30 strictly correlated electrons in a Gaussian dot

In the continuous plane, 30 electrons have a density ρ ∝ exp(−r²). Pairs at distance d repel with w = 1/d. V is the least mean repulsion of any plan, a joint distribution of the 30 positions with density ρ.

Bounds on V and on integrals are rounded outwards (lower ones down, upper ones up), and percentages come from the printed numbers unless stated otherwise. The tangent's constant term is rounded down.

For a closed-form bound, project each position stereographically to a unit vector X in three dimensions, with r = 0.68 on the equator. Then 1/d = cc′/|X − X′| for c² = 1.36/(0.4624 + r²). By its tangent in |X − X′|² near 1.45², 1/|X − X′| is at least 0.7064 + 0.328 X·X′. The pair sums are squares of Σc and ΣcX less self-terms, and a mean square is at least the squared mean. With ∫ρc ≥ 33.10, ∫ρc² ≤ 39.40 and |∫ρcX| ≥ 0.82, this gives V ≥ ½[0.7064(33.10² − 39.40) + 0.328(0.82² − 39.40)] ≥ 366.

Upper bounds. The mean number N(r) within r is 1, 2, … at r = 0.184, 0.263, 0.325, 0.378, 0.427, 0.472, 0.515, 0.557, 0.597, 0.637, 0.676, 0.715, 0.754, 0.793, 0.833, 0.873, 0.914, 0.957, 1.00, 1.05, 1.10, 1.15, 1.21, 1.27, 1.34, 1.42, 1.52, 1.65, 1.84. Cut ρ into 3000 thin annuli of equal weight, deal them into 100 equally likely configurations, optimize each one's angles and rotate it at random. Placing electrons at N(r) = t, 1 + t, 2 + t, … for 0 < t < 1 gives V ≤ 444.43, the zigzag t, 2 − t, 2 + t, 4 − t, 4 + t, … gives 444.28, and annealing the deal gives 443.73 (23 s).

Lower bounds. Suppose w ≥ g = u(r) + u(r′) + Σ_{l≤L} K_l(r, r′) cos lθ at all radii and mutual angles θ, where each kernel K_l is positive semidefinite. Summed over all pairs and self-pairs, its term is a sum of squared multipole moments, which average at least those of ρ (zero for l > 0). So V ≥ 29∫ρu + ½∬ρρK₀ − ½Σ∫ρK_l(r, r). A semidefinite program finds g in 22 radial splines, and interval arithmetic checks it everywhere, lowering it slightly where needed. Gaps to the best plan are relative to its repulsion:
L | unknowns | V ≥ | gap | time | g at r = r′ = 0.83
0 | 253 | 287.59 | 35% | 4 s | 0.602
1 | 506 | 373.38 | 16% | 8 s | 0.852 + 0.405 cos θ
2 | 759 | 408.80 | 7.9% | 9 s | 1.002 + 0.620 cos θ + 0.221 cos 2θ
3 | 1012 | 425.78 | 4.0% | 8 s | 1.103 + 0.768 cos θ + 0.341 cos 2θ + 0.130 cos 3θ
4 | 1265 | 434.48 | 2.1% | 10 s | 1.181 + 0.890 cos θ + 0.449 cos 2θ + 0.219 cos 3θ + 0.081 cos 4θ
6 | 1771 | 441.48 | 0.51% | 20 s | 1.278 + 1.052 cos θ + 0.582 cos 2θ + 0.330 cos 3θ + 0.179 cos 4θ + 0.087 cos 5θ + 0.032 cos 6θ
8 | 2277 | 443.11 | 0.14% | 30 s | 1.332 + 1.145 cos θ + 0.662 cos 2θ + 0.401 cos 3θ + 0.239 cos 4θ + 0.135 cos 5θ + 0.071 cos 6θ + 0.031 cos 7θ + 0.010 cos 8θ
12 | 3289 | 443.34 | 0.088% | 54 s | 1.351 + 1.178 cos θ + 0.693 cos 2θ + 0.428 cos 3θ + 0.263 cos 4θ + 0.156 cos 5θ + 0.087 cos 6θ + 0.045 cos 7θ + 0.020 cos 8θ + 0.007 cos 9θ + 0.002 cos 10θ
Terms of g under 0.0005 in size are left out.

So 443.34 ≤ V ≤ 443.73. What follows is uncertified. In the best plan, multipole fluctuations account for 2% of the unrounded gap (l = 1), 3% (l = 2), 4% (l = 3), 3% (l = 4), 2% (l = 5), 3% (l = 6) and 2% (l = 7). The rest is any other l, w − g on the plan's pairs, and discretization.

The bound's derivative approximates the Kantorovich potential v = δV/δρ; a trap −v would balance the repulsion. The last three columns are averages over the best plan, for an electron at r and for the count within r:
r | N(r) | ρ | v − v(2.2) | r² × outward force | distance to nearest neighbour | count's variance
0.082 | 0.20 | 9.5 | 30.2 | 0.03 | 0.35 | 0.2
0.14 | 0.58 | 9.4 | 30.0 | 0.13 | 0.34 | 0.2
0.37 | 3.84 | 8.3 | 27.5 | 1.98 | 0.35 | 0.3
0.52 | 7.11 | 7.3 | 25.0 | 4.95 | 0.36 | 0.7
0.64 | 10.08 | 6.3 | 22.7 | 8.34 | 0.38 | 0.7
0.77 | 13.42 | 5.3 | 19.9 | 12.69 | 0.40 | 0.6
0.9 | 16.65 | 4.2 | 17.2 | 17.27 | 0.43 | 0.8
1 | 18.96 | 3.5 | 15.1 | 20.52 | 0.47 | 0.8
1.2 | 22.89 | 2.3 | 11.2 | 25.96 | 0.54 | 0.9
1.4 | 25.77 | 1.3 | 7.94 | 29.00 | 0.64 | 0.8
2 | 29.45 | 0.17 | 1.41 | 31.10 | 1.0 | 0.4
2.2 | 29.76 | 0.076 | 0 | 31.15 | 1.1 | 0.2

How closely the rounded series for g follow w at r = r′ = 0.83 (rounded and not yet lowered, they can slightly exceed it):
θ | w | L = 1 | L = 2 | L = 4 | L = 12
15° | 4.615 | 1.243 | 1.792 | 2.625 | 3.535
30° | 2.328 | 1.203 | 1.649 | 2.136 | 2.316
45° | 1.574 | 1.138 | 1.440 | 1.574 | 1.565
60° | 1.205 | 1.055 | 1.202 | 1.142 | 1.204
75° | 0.990 | 0.957 | 0.971 | 0.908 | 0.988
90° | 0.852 | 0.852 | 0.781 | 0.813 | 0.852
105° | 0.759 | 0.747 | 0.650 | 0.757 | 0.760
120° | 0.696 | 0.650 | 0.582 | 0.690 | 0.695
150° | 0.624 | 0.501 | 0.576 | 0.594 | 0.624
180° | 0.602 | 0.447 | 0.603 | 0.602 | 0.602

Each program's dual is a relaxed pair distribution. In any plan 30 + 2⟨Σ_{i<j} cos lθ⟩ is a mean square, but these distributions need to keep it nonnegative only for l ≤ L:
l | L = 1 | L = 2 | L = 4 | L = 12 | plan
1 | 0.2 | 0.1 | 0.3 | 0.1 | 0.1
2 | −831 | 1.8 | 0.9 | 0.4 | 0.5
3 | 115 | −807 | 1.8 | 4 | 2.7
4 | 871 | 140 | 7 | 2.2 | 1.2
5 | −107 | 88 | −713 | 1.9 | 3
6 | −779 | 809 | 172 | 19 | 18